Entropy of multiple bonds with restricted valence on the square lattice

Each edge of the infinite square lattice has a bond order from 0 to 2, and the four orders at a vertex must sum to 0, 2 or 7. All such assignments have weight 1. Bound κ = lim Z^(1/N), where Z sums these weights on a rectangle of N vertices, with the outgoing edges free. The entropy per vertex is ln κ.

Bounds are rounded outwards (lower ones down, upper ones up), and the gaps between them come from the printed numbers.

Let λₙ and μₙ be the growth factors of Z per row on an open strip and on a cylinder, with rows of n vertices. Building Z column by column instead uses a matrix S that is symmetric, because the weights are mirror symmetric. Rayleigh's principle for S, with half of a strip as trial vector, gives κ^(n−m) ≥ λₙ/λₘ for even m < n, and tr Sⁿ gives κⁿ ≤ μₙ for even n (Calkin–Wilf).

Each growth factor is the top eigenvalue of a transfer matrix T, in which a row stands for the n edges that lead to the next. Rows equivalent under spatial symmetry form one class. Entry (i, j) sums the weights of all rows of class j that can follow one of class i. Rows that are forbidden, or that nothing can follow, are left out.

With no vertices a row is one free edge, so λ₀ = 3.
Strip of 1, on 0, 1, 2: T = [4 2 1; 2 1 1; 1 1 2] has the characteristic factor x³ − 7x² + 8x + 1, so λ₁ ≈ 5.5171.
Strip of 2, on 00, 01, 02, 11, 12, 22: T = [6 6 4 2 2 1; 3 4 2 1 1 0; 2 2 3 0 1 0; 2 2 0 1 0 1; 1 1 1 0 1 1; 1 0 0 1 2 2] maps (47, 25, 17, 14, 9, 8) to (554, 298, 204, 166, 106, 95), so 106/9 ≤ λ₂ ≤ 204/17. Numerically, λ₂ ≈ 11.857.
Cylinder of 2, joined both ways round, on 00, 01, 02, 11, 12, 22: T = [4 0 2 2 0 1; 0 3 0 0 1 0; 1 0 1 0 0 0; 2 0 0 1 0 1; 0 1 0 0 1 0; 1 0 0 1 0 2] has the characteristic factor x⁴ − 8x³ + 13x² − x − 3, so μ₂ ≈ 5.8059.
Strip of 3, on 000, 001, 002, 010, 011, 012, 020, 021, 022, 101, 102, 111, 112, 121, 122, 202, 212, 222: T = [9 8 6 4 6 2 4 4 4 2 2 2 2 1 2 1 0 1; 4 5 3 3 3 1 2 3 1 1 2 1 0 1 1 1 0 0; 3 3 4 1 1 2 2 1 1 1 3 0 1 0 0 1 1 0; 4 6 2 4 4 4 1 0 0 2 2 1 2 0 0 0 1 0; 3 3 1 2 3 1 0 0 1 1 0 1 1 0 0 0 0 0; 1 1 2 2 1 1 0 1 1 0 1 0 0 0 0 1 0 0; 4 4 4 1 0 0 2 2 0 1 2 0 0 0 0 1 0 0; 2 3 1 0 0 1 1 0 1 1 1 0 0 0 1 0 0 0; 2 1 1 0 1 1 0 1 2 0 0 0 0 1 1 0 0 0; 2 2 2 2 2 0 1 2 0 1 2 0 0 1 0 0 0 0; 1 2 3 1 0 1 1 1 0 1 1 0 1 0 0 0 0 0; 2 2 0 1 2 0 0 0 0 0 0 1 0 0 0 0 0 1; 1 0 1 1 1 0 0 0 0 0 1 0 0 0 1 0 0 1; 1 2 0 0 0 0 0 0 2 1 0 0 0 0 0 0 1 0; 1 1 0 0 0 0 0 1 1 0 0 0 1 0 0 0 1 1; 1 2 2 0 0 2 1 0 0 0 0 0 0 0 0 1 0 0; 0 0 2 1 0 0 0 0 0 0 0 0 0 1 2 0 0 1; 1 0 0 0 0 0 0 0 0 0 0 1 2 0 2 0 1 2] maps (212, 113, 82, 118, 67, 39, 87, 45, 35, 61, 44, 38, 22, 23, 18, 32, 14, 15) to (5360, 2857, 2081, 2979, 1689, 987, 2191, 1129, 881, 1533, 1100, 955, 556, 583, 456, 799, 356, 374), so 374/15 ≤ λ₃ ≤ 356/14. Numerically, λ₃ ≈ 25.255.
Cylinder of 3, on 000, 001, 002, 011, 012, 022, 111, 112, 122, 222: T = [5 0 6 6 0 3 0 3 0 1; 0 6 1 0 4 0 1 0 1 0; 2 1 2 1 2 1 0 0 0 0; 2 0 1 3 0 0 0 1 0 0; 0 2 1 0 1 0 0 0 0 0; 1 0 1 0 0 1 0 0 0 0; 0 3 0 0 0 0 1 0 0 1; 1 0 0 1 0 0 0 0 1 0; 0 1 0 0 0 0 0 1 0 1; 1 0 0 0 0 0 1 0 3 0] maps (225, 43, 78, 78, 18, 33, 17, 31, 10, 27) to (2280, 435, 796, 793, 182, 336, 173, 313, 101, 272), so 272/27 ≤ μ₃ ≤ 796/78. Numerically, μ₃ ≈ 10.151.

Each eigenvalue lies between a Rayleigh quotient and the largest ratio (Tv)ᵢ/vᵢ of a positive vector (Collatz–Wielandt), and what follows uses those enclosures unrounded, or the exact values. The table skips some odd n, takes the best m, and gives the least gap so far in ln κ over the entropy, Δ ≈ 0.758 per vertex.
n | m | κ ≥ | κ ≤ | gap/Δ | time
1 | 0 | 1.8390 | – | – | <0.01 s
2 | 0 | 1.9880 | 2.4096 | 25% | <0.01 s
3 | 2 | 2.1300 | – | 16% | <0.01 s
4 | 2 | 2.1318 | 2.1501 | 1.1% | <0.01 s
5 | 4 | 2.1337 | – | 1.0% | <0.01 s
6 | 4 | 2.1337 | 2.1352 | 0.093% | <0.01 s
8 | 6 | 2.13393 | 2.13411 | 0.011% | 0.05 s
10 | 8 | 2.133964 | 2.133991 | 0.0017% | 0.7 s
12 | 10 | 2.1339699 | 2.1339745 | 0.00028% | 10 s

Parity matters here: λ₂/λ₁ = 2.149 exceeds κ. The trial vector may also weight the states 0, 1, 2 along each side of the strip: (5, 3, 2) lifts √(λ₂/λ₀) from 1.9880 to 2.1300, and (6, 3, 2) lifts √(λ₄/λ₂) from 2.13183 to 2.13381.

Altogether 0.7579840 ≤ ln κ ≤ 0.7579863. With activities exp(∓0.005/2) for state 2, μ₁₂ gives κ ≤ 2.1327645 and κ ≤ 2.1351897. By convexity, with κ ≥ 2.1339699, its share ρ of the edges obeys 0.1130 ≤ ρ ≤ 0.1143.